He⁺ in a spherical cavity with a harmonic potential: local-energy bounds

In atomic units, H = −½∇² − 2/r + 0.125r² acts in the 3D continuum region r < 1.5, with ψ = 0 at r = 1.5. Bound E, the second level with ℓ = 0, from both sides. Levels are counted within that sector.

Bounds, including intermediate ones, are rounded outwards (lower ones down, upper ones up). Gaps and shortfalls come from the printed numbers.

The term 0.125r² is at least 0. Removing the wall at r = 1.5 lowers every level, to the Coulomb level n = 2, so E ≥ −2²/(2·2²) = −0.5000. A share 0.48 of the kinetic energy holds −2/r above its level n = 1, −2/0.48. The other 0.52 sees the empty cavity, whose second level exceeds 8.772, so E ≥ 0.52·8.772 − 2/0.48 ≥ 0.3947. The tangent 2/r ≤ (1/8)/r² + 8 turns the empty cavity's Bessel order 1/2 into 0. That function's second positive zero exceeds 5.52, so E ≥ 5.52²/4.5 − 8 ≥ −1.229.

Put r = 1.5x and write the radial function as f(x). On 0 < x < 1,
  Hf = [−64x f″ − 128f′ − (384 − 81x³)f]/(288x).
The boundary condition is f(1) = 0. Any such f with one simple node and a bounded local energy e = Hf/f is the second eigenfunction of H − e, with eigenvalue 0, so E lies between the extremes of e. The node is put at x = 7/17. For e to stay finite, f needs f′(0) = −3f(0) (the cusp), f″(1) = −2f′(1) and f″(7/17) = −(34/7)f′(7/17).

The simplest choice is f = 130683 − 392049x − 107394x² + 1027646x³ − 886329x⁴ + 227443x⁵ = (1 − x)(7 − 17x)(18669 + 8001x − 33249x² + 13379x³). Then e = (9132672 − 4306688x − 1208449x² + 216027x³ − 897723x⁴ + 361233x⁵)/(1792224 + 768096x − 3191904x² + 1284384x³), which is least near x = 0.43 and greatest at x = 0, so 4.312 ≤ E ≤ 5.096.

Degree 7 allows:
  f = (1 − x)(7 − 17x)(2793 + 1197x − 3768x² − 1598x³ + 3447x⁴ − 1071x⁵) = 19551 − 58653x − 7623x² + 99595x³ − 1575x⁴ − 117391x⁵ + 84303x⁶ − 18207x⁷,
  f′ = −58653 − 15246x + 298785x² − 6300x³ − 586955x⁴ + 505818x⁵ − 127449x⁶,
  f″ = −15246 + 597570x − 18900x² − 2347820x³ + 2529090x⁴ − 764694x⁵,
  288x·Hf = 25449984x − 73561728x² − 34644849x³ + 221244627x⁴ − 182145783x⁵ + 40948731x⁶ + 6863913x⁷ − 9508671x⁸ + 6828543x⁹ − 1474767x¹⁰,
  e = (1211904 + 652160x − 2356973x² + 870591x³ + 35352x⁴ − 43146x⁵ + 93069x⁶ − 28917x⁷)/(268128 + 114912x − 361728x² − 153408x³ + 330912x⁴ − 102816x⁵).
Expand both polynomials in x^j(1 − x)^(7 − j):
j | numerator | denominator | ratio
0 | 1211904 | 268128 | 4.5199
1 | 9135488 | 1991808 | 4.5865
2 | 27005971 | 5958432 | 4.5324
3 | 41284766 | 9146112 | 4.5139
4 | 35407826 | 7782720 | 4.5495
5 | 16949110 | 3706560 | 4.5727
6 | 4206620 | 931200 | 4.5174
7 | 434040 | 96000 | 4.5213
The denominators are positive, so f has no other zero and e is a weighted mean of the ratios. Rows 3 and 1, rounded outwards, prove 4.5139 ≤ E ≤ 4.5866. Subdivision sharpens that to 4.5198 ≤ E ≤ 4.5497, with e least at x = 0.

The next level in the sector is Δ ≈ 10.5 higher. Polynomials that share a numerical solution's node, near x = 0.4118, are fitted to flatten e about its energy. Checked exactly, they give:
degree | lower | upper | gap/Δ | seconds
7 | 4.530 | 4.549 | 0.0018 | 0.01
9 | 4.54304 | 4.54334 | 2.9e-5 | 0.02
11 | 4.5431940 | 4.5432019 | 7.5e-7 | 0.03

At E ≈ 4.543 the eigenfunction's series begins 1 − 3x − 0.407x² + 5.31x³ − 1.11x⁴ − 3.53x⁵, and f/19551 begins 1 − 3x − 0.390x² + 5.09x³ − 0.0806x⁴ − 6.00x⁵. The printed f of degree 7 has ⟨r⟩ ≈ 0.7852, against 0.7851 for the eigenfunction (both uncertified). Its bounds are 0.0028 Δ apart, while its mean energy is only 4.8e-9 Δ below E (from unrounded values). With the node held at 7/17, the fit of degree 11 gives only 4.5409 ≤ E ≤ 4.5477, a gap of 6.5e-4 Δ. The comparison bounds fall short of the best upper bound by 0.48 Δ (free atom), 0.40 Δ (shared kinetic energy) and 0.55 Δ (inverse-square tangent).

Local-energy bounds on the same level as the outer wall moves:
outer wall's r | lower | upper
1.05 | 11.819 | 11.820
1.35 | 6.111 | 6.112
1.5 | 4.543 | 4.544
1.95 | 2.020 | 2.021